Casimir inequalities for the spin-½ Heisenberg comb

Each cell n ∈ ℤ has spins aₙ and bₙ of length ½ (ħ = 1), and

H = Σₙ [2 aₙ·aₙ₊₁ + aₙ·bₙ].

Bound the ground-state energy per cell, e, in exact rationals by adding angular momenta.

Bounds and percentage ranges are rounded outwards (lower ends down, upper ends up). The gap and percentages come from the printed bounds.

Averaged over n, let x = ⟨aₙ·aₙ₊₁⟩ and y = ⟨aₙ·bₙ⟩, so that e = 2x + y. A block here is two groups of spins, with one coupling inside each and one between them. The pairs in a group of total length A add up to [A(A + 1) − Σs(s + 1)]/2, and groups of lengths A ≥ B have a scalar product in [−B(A + 1), AB]. A block's lowest level is a linear inequality on the means, and a linear program combines these.

Single bonds give x ≥ −3/4 and y ≥ −3/4, so e ≥ −3/2 − 3/4 = −9/4 = −2.25.

Blocks of three spins:
- a₂·(a₁ + a₃) ≥ −½×(1 + 1), so x ≥ −1/2 (the last optimum had −3/4).
- a₁·(b₁ + a₂) ≥ −½×(1 + 1), so x + y ≥ −1 (was −3/2).
Then e = x + (x + y) ≥ −1/2 − 1 = −3/2 = −1.5. An optimal point is x = −1/2, y = −1/2.

Blocks of four spins:
- a₂·(a₁ + b₂ + a₃) ≥ −½×(3/2 + 1), so 2x + y ≥ −5/4 (was −3/2).
Then e = (2x + y) ≥ −5/4 = −1.25. An optimal point is x = −1/4, y = −3/4. Such blocks of five or six gain nothing in x and y alone.

All two-group blocks of up to six among seven consecutive spins (ordered a₁, b₁, a₂, …), with 10 unknowns, stay at −5/4.

From above, take products of blocks in which two groups at full length are coupled to their least total spin. The projection theorem gives the moments, and a bond between blocks has their product. Periods of 1, 2, 3 and 4 cells were searched.
- Single spins, repeated every two cells: point a₁, b₂ up and b₁, a₂ down. Then x = −1/4 and y = −1/4, so e ≤ −3/4 = −0.75.
- Pairs: nothing lower was found.
- Up to five spins, repeated every two cells: couple a₁ + b₂ (spin 1) with b₁ + a₂ (spin 1) to a singlet, so that, for example, ⟨a₁·b₁⟩ = −1/2. Then x = (−1/2 + 0)/2 = −1/4 and y = −1/2, so e ≤ −1.

Numerically, locally translation-invariant density matrices on 10 spins certify e ≥ −1.172 (0.4 s for the best cluster tried), and a matrix-product state of bond dimension 32 certifies e ≤ −1.159 (0.8 s). The gap between the rational bounds −5/4 and −1 is 0.250, about 22% of |e| ≈ 1.159. By the numerical bounds, the rational lower bound's own error is 31 to 37% of that gap.

The matrix-product state has x = −0.356 and y = −0.447 (uncertified).

With coupling J on the y bonds, e = 2x + Jy. The inequalities above give:

J | optimal x, y | e ≥
0 to 1 | −1/2, −1/4 | −1 − (1/4)J
1 to 8 | −1/4, −3/4 | −1/2 − (3/4)J